Ground-state bootstrap of a loop of three Josephson junctions

Superconducting islands 1 and 2 and the ground, 0, are joined by the junctions 1–0 (area 0.5), 1–2 and 2–0 (area 0.75). A junction of the default area, 1, has capacitance C and Josephson energy 4, in units of e²/2C. A further capacitance C joins 1–2. H = 4nᵀc⁻¹n + V, where c is the capacitance matrix in units of C, nⱼ = −i ∂/∂φⱼ counts Cooper pairs, with no cut-off, and
  V = −2 cos φ₁ − 3 cos φ₂ − 4 cos(φ₁ − φ₂).
Bound the ground energy E₀ on both sides.

Bounds, including derived ones, are rounded outwards (lower ones down, upper ones up). Gaps and growth factors come from the printed numbers.

Here c = [2.5, −2; −2, 2.75], so the charging energy is (88n₁² + 128n₁n₂ + 80n₂²)/23. The ground state is invariant under (φ₁, φ₂) → (−φ₁, −φ₂). For an angle θ, write i[H, θ] = 2κm with [θ, m] = i, and V′ = i[m, V]. The stationarity of m sin tθ is the recursion 2κt⟨m cos tθ m⟩ = ⟨V′ sin tθ⟩ − ½κt³⟨cos tθ⟩. For instance, at t = 1:
  θ = φ₁: κ = 88/23, m = (11n₁ + 8n₂)/11, V′ = (22 sin φ₁ + 24 sin φ₂ + 12 sin(φ₁ − φ₂))/11
    ⟨m cos θ m⟩ = (253 − 484⟨cos φ₁⟩ + 138⟨cos φ₂⟩ − 253⟨cos 2φ₁⟩ − 276⟨cos(φ₁ + φ₂)⟩ + 276⟨cos(φ₁ − φ₂)⟩ − 138⟨cos(2φ₁ − φ₂)⟩)/1936
  θ = φ₁ − φ₂: κ = 40/23, m = 0.6n₁ − 0.4n₂, V′ = 1.2 sin φ₁ − 1.2 sin φ₂ + 4 sin(φ₁ − φ₂)
    ⟨m cos θ m⟩ = (230 + 69⟨cos φ₁⟩ + 69⟨cos φ₂⟩ − 100⟨cos(φ₁ − φ₂)⟩ − 69⟨cos(2φ₁ − φ₂)⟩ − 69⟨cos(φ₁ − 2φ₂)⟩ − 230⟨cos(2φ₁ − 2φ₂)⟩)/400
  θ = φ₂: κ = 80/23, m = 0.8n₁ + n₂, V′ = 1.6 sin φ₁ + 3 sin φ₂ − 0.8 sin(φ₁ − φ₂)
    ⟨m cos θ m⟩ = (345 + 92⟨cos φ₁⟩ − 400⟨cos φ₂⟩ − 184⟨cos(φ₁ + φ₂)⟩ + 184⟨cos(φ₁ − φ₂)⟩ − 345⟨cos 2φ₂⟩ − 92⟨cos(φ₁ − 2φ₂)⟩)/1600

For a real periodic F, H is the local energy ε = (H exp F)/exp F plus a positive form in the operators ∂ⱼ − ∂ⱼF. Take
  F = 0.3 cos φ₁ + 0.5 cos φ₂ + 0.9 cos(φ₁ − φ₂)
  ∂₁F = −0.3 sin φ₁ − 0.9 sin(φ₁ − φ₂)
  ∂₂F = −0.5 sin φ₂ + 0.9 sin(φ₁ − φ₂)
  ε = (−754 − 670 cos φ₁ − 887 cos φ₂ + 99 cos 2φ₁ + 240 cos(φ₁ + φ₂) − 1640 cos(φ₁ − φ₂) + 250 cos 2φ₂ + 162 cos(2φ₁ − φ₂) + 180 cos(φ₁ − 2φ₂) + 405 cos(2φ₁ − 2φ₂))/575
A sum of squares proves ε ≥ −5.08, so E₀ ≥ −5.08. With more harmonics,
  F = 0.32 cos φ₁ + 0.6 cos φ₂ − 0.01 cos(φ₁ + φ₂) + 1.15 cos(φ₁ − φ₂) − 0.03 cos 2φ₂ − 0.06 cos(2φ₁ − 2φ₂)
  ε = (−114506 − 70040 cos φ₁ − 66164 cos φ₂ + 10746 cos 2φ₁ + 26080 cos(φ₁ + φ₂) − 132136 cos(φ₁ − φ₂) + 12230 cos 2φ₂ − 1216 cos(2φ₁ + φ₂) + 24960 cos(2φ₁ − φ₂) − 5232 cos(φ₁ + 2φ₂) + 32976 cos(φ₁ − 2φ₂) − 7200 cos 3φ₂ + 24 cos(3φ₁ − φ₂) + 37 cos(2φ₁ + 2φ₂) + 42125 cos(2φ₁ − 2φ₂) + 216 cos(φ₁ + 3φ₂) − 2784 cos(φ₁ − 3φ₂) + 360 cos 4φ₂ − 2304 cos(3φ₁ − 2φ₂) − 2880 cos(2φ₁ − 3φ₂) − 13800 cos(3φ₁ − 3φ₂) + 288 cos(2φ₁ − 4φ₂) + 720 cos(4φ₁ − 4φ₂))/57500
Now ε ≥ −4.76, so E₀ ≥ −4.76.

At level L, an operator O combines products of up to L of V's exponentials, and of up to L − 1 with one nⱼ. Every state has ⟨O†O⟩ ≥ 0, and the ground state is stationary and has ⟨O†[H, O]⟩ ≥ 0 too. The least and greatest ⟨H⟩ that they allow bound E₀, by exactly checked semidefinite duals. The gap is from the lower bound to the best trial energy, relative to the energy gained from V, −E₀ ≈ 4.46.

L | operators | lower, from ⟨O†O⟩ alone | lower | upper | gap | seconds
1 | 9 | −4.98 | −4.86 | none | 0.090 | 0.06
2 | 33 | −4.508 | −4.4655 | −3.26 | 0.0016 | 0.3
3 | 75 | −4.4674 | −4.458348 | −4.27 | 2.2×10⁻⁵ | 3
4 | 135 | −4.4599 | −4.4582519 | −4.35 | 3.8×10⁻⁷ | 26

Trial states give E₀ ≤ −2.98 (a product state) and E₀ ≤ −4.4582502 (all |nⱼ| ≤ 15). The bootstrap's upper bound can't pass about −4.416, the ground energy with n shifted by (0.5, 0), whose commutators are the same. With constraints left out at level 2:

restriction | lower | distance from the best trial energy grows by
⟨O†[H, O]⟩ ≥ 0 only at level 1, stationarity kept | −4.506 | ×6.6
no product of two exponentials | −4.528 | ×9.6
no new operator uses φ₁ | −4.477 | ×2.6
no new operator uses φ₁ − φ₂ | −4.500 | ×5.8
no new operator uses φ₂ | −4.489 | ×4.2

The constraints bound other means too. The last two columns are uncertified.

mean of | certified at level 2, with ⟨H⟩ ≤ the trial energy | an optimum of ⟨O†O⟩ ≥ 0 at level 1 | product state
cos φ₁ | [0.630, 0.654] | 0.66 | 0.67
cos(φ₁ − φ₂) | [0.7866, 0.7928] | 0.79 | 0.47
cos φ₂ | [0.662, 0.687] | 0.69 | 0.71
n₁² | [0.572, 0.593] | 0.47 | 0.29
n₁n₂ | [−0.457, −0.439] | −0.37 | 0 within 10⁻⁴
n₂² | [0.644, 0.669] | 0.53 | 0.36

O = −0.1 sin φ₁ + 0.1 sin φ₂ − sin(φ₁ − φ₂) has zero mean, ⟨O[H, O]⟩ ≤ 1.419 and ⟨O²⟩ ≥ 0.352, so E₁ − E₀ ≤ 4.032 (diagonalization gives 3.685). With a flux phase of π/2 on junction 1–2 instead, level 2 and a trial state put E₀ in [−3.7578, −3.7524], higher by at least 0.700. With a flux phase of π on junction 1–2 instead, level 2 and a trial state put E₀ in [−2.6389, −2.6354], higher by at least 1.81. Second-order perturbation theory gives −6.42, which is provably too low. The harmonic approximation min V + ½Σω, with min V ≈ −9 and ω ≈ 4.25, 5.66, gives −4.045, which is provably too high.